Five strictly correlated electrons in a harmonic dot

In the continuous plane, five electrons have the angle-averaged density ρ of oscillator orbitals of unit length. By radial nodes and angular momentum, the occupations are 2 in (0, 0) and 3 in (0, 1). Pairs at distance d repel with w = exp(−d/2)/d. V is the least mean repulsion of any plan, a joint distribution of the 5 positions with density ρ.

Bounds on V are rounded outwards (lower ones down, upper ones up), and percentages come from the printed numbers unless stated otherwise.

A first bound uses only ∫r²ρ = 2·1 + 3·2 = 8. As Σ_{i<j} d² = 5Σ|r_i|² − |Σr_i|², the mean d² of the 10 pairs is at most (1/2)·8 = 4, and since w is falling and convex in d², V is at least 10 times w at that d²: V ≥ 1.83.

Upper bounds. The mean number N(r) within r is 1, 2, … at r = 0.688, 0.984, 1.26, 1.59. Cut ρ into 2000 thin annuli of equal weight, deal them into 400 equally likely configurations, optimize each one's angles and rotate it at random. Placing electrons at N(r) = t, 1 + t, 2 + t, … for 0 < t < 1 gives V ≤ 2.6388, the zigzag t, 2 − t, 2 + t, 4 − t, 4 + t gives 2.5865, and annealing the deal gives 2.5757 (5 s).

Lower bounds. Suppose w ≥ g = u(r) + u(r′) + Σ_{l≤L} K_l(r, r′) cos lθ at all radii and mutual angles θ, where each kernel K_l is positive semidefinite. Summed over all pairs and self-pairs, its term is a sum of squared multipole moments, which average at least those of ρ (zero for l > 0). So V ≥ 4∫ρu + ½∬ρρK₀ − ½Σ∫ρK_l(r, r). A semidefinite program finds g in 18 radial splines, and interval arithmetic checks it everywhere, lowering it slightly where needed. Gaps to the best plan are relative to its repulsion:
L | unknowns | V ≥ | gap | time | g at r = r′ = 1.1
0 | 171 | 1.7037 | 34% | 3 s | 0.151
1 | 342 | 2.4161 | 6.2% | 5 s | 0.285 + 0.177 cos θ
2 | 513 | 2.5637 | 0.47% | 7 s | 0.361 + 0.276 cos θ + 0.066 cos 2θ
3 | 684 | 2.5711 | 0.18% | 10 s | 0.385 + 0.310 cos θ + 0.090 cos 2θ + 0.014 cos 3θ
4 | 855 | no gain | 0.18% | 9 s | 0.385 + 0.311 cos θ + 0.090 cos 2θ + 0.014 cos 3θ
Terms of g under 0.0005 in size are left out.

So 2.5711 ≤ V ≤ 2.5757. What follows is uncertified. In the best plan, multipole fluctuations account for 6% of the unrounded gap (l = 0), 28% (l = 1), 3% (l = 2), 17% (l = 3) and 3% (l = 4). The rest is any other l, w − g on the plan's pairs, and discretization.

The bound's derivative approximates the Kantorovich potential v = δV/δρ; a trap −v would balance the repulsion. The last three columns are averages over the best plan, for an electron at r and for the count within r:
r | N(r) | ρ | v − v(2.1) | outward force | distance to nearest neighbour | count's variance
0.31 | 0.20 | 0.66 | 1.43 | 0.42 | 1.3 | 0.16
0.54 | 0.61 | 0.68 | 1.29 | 0.69 | 1.3 | 0.24
0.71 | 1.07 | 0.68 | 1.15 | 0.97 | 1.3 | 0.06
0.86 | 1.55 | 0.64 | 1.01 | 1.0 | 1.3 | 0.28
0.99 | 2.02 | 0.59 | 0.882 | 1.0 | 1.3 | 0.44
1.1 | 2.43 | 0.53 | 0.773 | 0.97 | 1.3 | 0.47
1.3 | 3.14 | 0.42 | 0.581 | 0.91 | 1.3 | 0.13
1.4 | 3.47 | 0.35 | 0.491 | 0.87 | 1.4 | 0.28
1.6 | 4.02 | 0.24 | 0.326 | 0.78 | 1.4 | 0.29
1.8 | 4.42 | 0.15 | 0.181 | 0.69 | 1.5 | 0.24
2.1 | 4.78 | 0.059 | 0 | 0.54 | 1.7 | 0.17

How closely the rounded series for g follow w at r = r′ = 1.1:
θ | w | L = 1 | L = 2 | L = 4
15° | 3.017 | 0.456 | 0.685 | 0.773
30° | 1.321 | 0.438 | 0.633 | 0.699
45° | 0.780 | 0.410 | 0.556 | 0.595
60° | 0.524 | 0.374 | 0.466 | 0.482
75° | 0.382 | 0.331 | 0.375 | 0.378
90° | 0.295 | 0.285 | 0.295 | 0.295
105° | 0.239 | 0.239 | 0.232 | 0.236
120° | 0.202 | 0.197 | 0.190 | 0.199
150° | 0.163 | 0.132 | 0.155 | 0.161
180° | 0.151 | 0.108 | 0.151 | 0.150

Each program's dual is a relaxed pair distribution. In any plan 5 + 2⟨Σ_{i<j} cos lθ⟩ is a mean square, but these distributions need to keep it nonnegative only for l ≤ L:
l | L = 1 | L = 2 | L = 4 | plan
1 | 0.2 | 0.4 | 0.5 | 0.6
2 | −12 | 0.4 | 0.5 | 0.5
3 | 16 | −5 | 0.5 | 0.8
4 | 15 | 19 | 13 | 12
5 | −9 | 2.0 | 2.5 | 5
6 | 3 | 6 | 5 | 3

Some of the plan's configurations, as radii and angles from the outermost, with their repulsion before rounding:
1.5 at 0°, 1.4 at 98°, 1.2 at 272°, 1.1 at 185°, 0.22 at 36°: repulsion 2.64
1.7 at 0°, 1.5 at 108°, 1.1 at 277°, 0.96 at 190°, 0.38 at 43°: repulsion 2.62
1.7 at 0°, 1.6 at 116°, 0.97 at 283°, 0.89 at 194°, 0.49 at 52°: repulsion 2.62
1.7 at 0°, 1.7 at 123°, 0.88 at 287°, 0.87 at 196°, 0.58 at 61°: repulsion 2.61
1.8 at 0°, 1.7 at 128°, 0.86 at 290°, 0.80 at 198°, 0.65 at 61°: repulsion 2.61